The first gap of a non-separable two-dimensional optical lattice, without searching the zone

An atom in the infinite continuum has H = −(∂x² + ∂y²) + V, of period 2π in each coordinate, with

V = −2.5 C₁ − 2.5 C₂ − 0.5 C₃
C₁ = cos x
C₂ = cos y
C₃ = cos x cos y

All quantities are dimensionless, and Eₙ(k) is the nth Bloch level. Bound Δ = min E₂(k) − max E₁(k).

Bounds are rounded outwards (lower ones down, upper ones up). Percentages and bounds on Δ come from the printed numbers.

First compare with separable potentials. For factors in [−1, 1], a product falls short of 1 by at most the sum of their shortfalls, and is at most the mean of their squares. Both bounds are exact at the origin:

−1 + cos x + cos y ≤ C₃ ≤ 1/2 + (1/4) cos 2x + (1/4) cos 2y
V ≥ V₋ = −0.25 − 2.5 cos x − 0.125 cos 2x − 2.5 cos y − 0.125 cos 2y
V ≤ V₊ = 0.5 − 3 cos x − 3 cos y

Their bands are sums of one-dimensional bands, whose edges are periodic or antiperiodic levels. Leaving out the constants:

axis | V₋: band 1 starts above | V₋: band 2 starts above | V₊: band 1 ends below
x | −1.498 | 0.509 | −1.840
y | −1.498 | 0.509 | −1.840

So E₁ ≤ 0.5 − 1.84 − 1.84 = −3.18 and, exciting along x, E₂ ≥ −0.25 + 0.509 − 1.498 = −1.239. That proves Δ ≥ 1.941.

Next put walls at x, y = ±π. Every Bloch state is allowed by free (Neumann) walls, and every state within hard (Dirichlet) walls obeys any Bloch condition. So at all k, E₂ is at least the second free level N₂, and E₁ at most the first hard level D₁. The box's states separate by parity. Term by term, V ≥ v = −(2.5×1 + 2.5×1 + 0.5×1) = −5.5.

The factor cosⁿ(x/2) vanishes on the walls, and has ⟨−∂x²⟩ = n²/(8n − 4) and ⟨cos hx⟩ = n!²/[(n − h)!(n + h)!]. The product with n = 4 and 4 has kinetic energy 4/7 + 4/7, and ⟨C₁⟩ = 4/5, ⟨C₂⟩ = 4/5 and ⟨C₃⟩ = 16/25. So D₁ ≤ −3.177.

N₂ is the least of the second all-even free level and the other parities' lowest ones.

In large bases of sines and cosines, Ritz's method and a Schur complement, with V ≥ −5.5 on the omitted functions, give:

walls | first function | its energy | lowest level | second level
free | 1 | 0 | [−3.207, −3.206] | [0.461, 0.462]
free | sin(y/2) | 1.5 | [−1.10803, −1.10802] | –
free | sin(x/2) | 1.5 | [−1.10803, −1.10802] | –
free | sin(x/2) sin(y/2) | 2.875 | [0.883, 0.884] | –
hard | cos(x/2) cos(y/2) | −2.125 | [−3.20330, −3.20329] | –

So N₂ ≥ −1.10803, from the sin(x/2) level, D₁ ≤ −3.20329, and Δ ≥ 2.09526. Conversely, E₂ ≤ −1.10802 at k = (1/2, 0) and E₁ ≥ −3.20330 at (1/2, 1/2), so Δ ≤ 2.09528. Reflected in the walls, a box's states are Bloch states, and here the walls lose nothing within the precision. Smaller bases, with at least one function for each level, fall short of that upper bound on Δ as follows.

kinetic energy up to | free functions | N₂ ≥ | D₁ ≤ | Δ ≥ | relative shortfall | time
1 | 6 | −4.74 | −2.12 | −2.62 | 225% | 8 ms
2.5 | 13 | −3.41 | −3.03 | −0.38 | 118% | 17 ms
5 | 22 | −1.52 | −3.13 | 1.61 | 23% | 9 ms
10 | 39 | −1.121 | −3.201 | 2.080 | 0.73% | 8 ms
20 | 71 | −1.10804 | −3.20328 | 2.09524 | 0.0019% | 9 ms

Moving one pair of walls to 0 and 2π gives N₂ ≥ −3.205 and D₁ ≤ −1.106 for x; N₂ ≥ −3.205 and D₁ ≤ −1.106 for y. Each of these fails to separate the bands.